Band minimum with Rashba spin–orbit coupling, in a hexagonal lattice with plane group p31m

A spin-½ particle in the infinite plane has H = p² + 0.3 p₁σy − 0.3 p₂σx + V, where p₁ and p₂ are the components of −i∇ along ∇x and across it (on the side of ∇y), and

V = 0.3 C₁ − 0.3 C₂ − 0.3 C₃
C₁ = cos(2x − y) + cos(x − 2y) + cos(x + y)
C₂ = sin(2x − y) − sin(x − 2y) − sin(x + y)
C₃ = cos(3x − 2y) + cos(3x − y) + cos(2x − 3y) + cos(2x + y) + cos(x − 3y) + cos(x + 2y)

The coordinates are the phases bᵢ·r of the cell's reciprocal basis, so ∇² = ∂x² + ∂x∂y + ∂y², with energies in units of ħ²b₁²/2m. Reciprocal vectors G = (h, j) have integer entries, and |G|² = h² + hj + j². Bound its least energy E₁ over all Bloch vectors.

Bounds are rounded outwards (lower ones down, upper ones up), and squared distances are rounded up. Percentages come from the printed numbers.

Term by term V ≥ −(0.3×3 + 0.3×3 + 0.3×6) = −3.6, and subdividing the cell proves V ≥ v = −1.4. First bound E₀, the least energy of p² + V, whose eigenfunction is positive and so fully symmetric.

function | t = p² | mean square
f₁ = 1 | 0 | 1
f₂ = cos x + cos y + cos(x − y) | 1 | 3/2
f₃ = cos(2x − y) + cos(x − 2y) + cos(x + y) | 3 | 3/2
f₄ = sin(2x − y) − sin(x − 2y) − sin(x + y) | 3 | 3/2
f₅ = cos 2x + cos 2y + cos(2x − 2y) | 4 | 3/2
f₆ = cos(3x − 2y) + cos(3x − y) + cos(2x − 3y) + cos(2x + y) + cos(x − 3y) + cos(x + 2y) | 7 | 3
f₇ = cos 3x + cos 3y + cos(3x − 3y) | 9 | 3/2
f₈ = cos(4x − 2y) + cos(2x − 4y) + cos(2x + 2y) | 12 | 3/2
f₉ = sin(4x − 2y) − sin(2x − 4y) − sin(2x + 2y) | 12 | 3/2
f₁₀ = cos(4x − 3y) + cos(4x − y) + cos(3x − 4y) + cos(3x + y) + cos(x − 4y) + cos(x + 3y) | 13 | 3
f₁₁ = cos 4x + cos 4y + cos(4x − 4y) | 16 | 3/2
f₁₂ = cos(5x − 3y) + cos(5x − 2y) + cos(3x − 5y) + cos(3x + 2y) + cos(2x − 5y) + cos(2x + 3y) | 19 | 3

C₁f₁ = f₃
C₂f₁ = f₄
C₃f₁ = f₆
Vf₁ = 0.3 f₃ − 0.3 f₄ − 0.3 f₆
C₁f₃ = (3/2) f₁ + f₃ + f₇ + (1/2) f₈
C₂f₃ = −f₄ + (1/2) f₉
C₃f₃ = f₂ + f₅ + (1/2) f₆ + (1/2) f₁₀ + f₁₁ + (1/2) f₁₂
Vf₃ = 0.45 f₁ − 0.3 f₂ + 0.3 f₃ + 0.3 f₄ − 0.3 f₅ − 0.15 f₆ + 0.3 f₇ + 0.15 f₈ − 0.15 f₉ − 0.15 f₁₀ − 0.3 f₁₁ − 0.15 f₁₂

Orthogonal to f₁ and f₃, p² + V ≥ t + v ≥ 1 − 1.4 = −0.4. So E = −0.429 is a lower bound if the Schur complement of p² + V − E on f₁ and f₃ is nonnegative. Each other function lowers that by at most the product of its couplings over t + v − E, which leaves [[a, b], [b, c]], with
a = 0.429 − 0.135/2.029 − 0.27/6.029 ≥ 0.3176
c = 5.5935 − 0.135/0.029 − 0.135/2.029 − 0.135/3.029 − 0.0675/6.029 − 0.135/8.029 − 0.0675/11.029 − 0.0675/12.029 − 0.135/15.029 − 0.0675/18.029 ≥ 0.7747
|b| = |0.45 + 0.135/2.029 − 0.135/6.029| ≤ 0.4942
As a > 0 and ac ≥ b², E₀ ≥ −0.429. From above, f₁ + u f₃ has energy (0.9 u + 4.95 u²)/(1 + 1.5 u²), and u = −0.09 gives E₀ ≤ −0.040. More functions give −0.13411 ≤ E₀ ≤ −0.13410.

Without V the least energy is min [p² − 0.3 |p|] = −0.0225, so E₁ ≥ −1.4225. Multiplying the minimizing spinor plane wave by that eigenfunction gives E₁ ≤ E₀ − 0.0225 ≤ −0.1566. Completing squares, H = (p₁ + 0.15σy)² + (p₂ − 0.15σx)² − 0.045 + V. A gauge field, even a matrix one, can't bring the kinetic energy below that of the spinor's modulus, so this diamagnetic inequality gives E₁ ≥ E₀ − 0.045 ≥ −0.1792. Or give a share s of p² to the spin terms and the rest to V, and add the two parts' least energies. These rows include the best of s = 0.1, 0.2, …, 0.9:

s | spin part ≥ | lattice part ≥ | E₁ ≥
0.1 | −0.2250 | −0.1495 | −0.3745
0.3 | −0.0750 | −0.1933 | −0.2683
0.5 | −0.0450 | −0.2700 | −0.3150

V's symmetries, with the spin turned to match, and time reversal leave 1/12 of the zone, a triangle with corners Γ = (0, 0), M = (1/2, 0) and K = (1/3, 1/3). Keep 218 spinor waves, and use H ≥ p² − 0.3 |p| − 1.4 on the rest, with |p| ≥ |G| − max |k|, in a Schur complement at energy 0.4, to get a lower matrix. Cut the domain into cells, and let μ be the lower matrix's least eigenvalue at k, which is at most the lowest band there. For any point c, μ − |k − c|² is concave in k, so its least value at the corners bounds the whole cell. With rounded entries, eight triangles give E₁ ≥ −0.1599:

corners | μ there | c | squared distance to c | least difference
Γ, (1/8, 0), (1/12, 1/12) | −0.1379, −0.1579, −0.1585 | (0.1, 0.05) | 0.0175, 0.0019, 0.0009 | −0.1598
(1/12, 1/12), (1/6, 1/24), (1/6, 1/6) | −0.1585, −0.1570, −0.1410 | (0.11, 0.07) | 0.0006, 0.0025, 0.0181 | −0.1595
(1/8, 0), (7/48, 1/48), (1/12, 1/12) | −0.1579, −0.1585, −0.1585 | (0.11, 0.05) | 0.0020, 0.0011, 0.0010 | −0.1599
(1/8, 0), (1/4, 0), (1/6, 1/24) | −0.1579, −0.1494, −0.1570 | (0.15, 0.01) | 0.0010, 0.0091, 0.0019 | −0.1589
(7/48, 1/48), (1/6, 1/24), (1/12, 1/12) | −0.1585, −0.1570, −0.1585 | (0.11, 0.05) | 0.0011, 0.0029, 0.0010 | −0.1599
(1/6, 1/24), (1/4, 0), (1/6, 1/6) | −0.1570, −0.1494, −0.1410 | (1/6, 1/24) | 0, 0.0053, 0.0157 | −0.1570
(1/6, 1/6), M, K | −0.1410, −0.0480, −0.0020 | (1/6, 1/6) | 0, 0.0834, 0.0834 | −0.1410
(1/4, 0), M, (1/6, 1/6) | −0.1494, −0.0480, −0.1410 | (0.23, 0.05) | 0.0019, 0.0619, 0.0103 | −0.1513

Ritz's value at about (0.135, 0.026), found by the bisection below, gives E₁ ≤ −0.158461. The slack is the distance to the best upper bound, as a share of E₀ − E₁ ≈ 0.0244. Now bisect the worst cell repeatedly, each half keeping its parent's bound if that is better. Here the corner values and distances aren't rounded.

method | E₁ ≥ | slack | time
diamagnetic | −0.1792 | 85% | –
sharing, s = 0.3 | −0.2683 | 450% | –
one triangle | −0.1677 | 38% | 44 ms
eight triangles | −0.1596 | 4.7% | 0.5 s
30 triangles | −0.15867 | 0.86% | 1.7 s
120 triangles | −0.158476 | 0.061% | 7.1 s
500 triangles | −0.158463 | 0.0082% | 32 s

So −0.158463 ≤ E₁ ≤ −0.158461. At Γ the band is at least −0.1379, so the minimum isn't there. The spin terms gain between 1.08 and 1.09 times what they do without V. At other couplings:

spin–orbit terms times | E₀ − E₁ | without V | a near-best k
0.5 | [0.0060, 0.0061] | 0.0056 | (0.05, 0.03)
1 | [0.0243, 0.0244] | 0.0225 | (0.14, 0.03)
1.5 | [0.0549, 0.0550] | 0.0506 | (0.19, 0.06)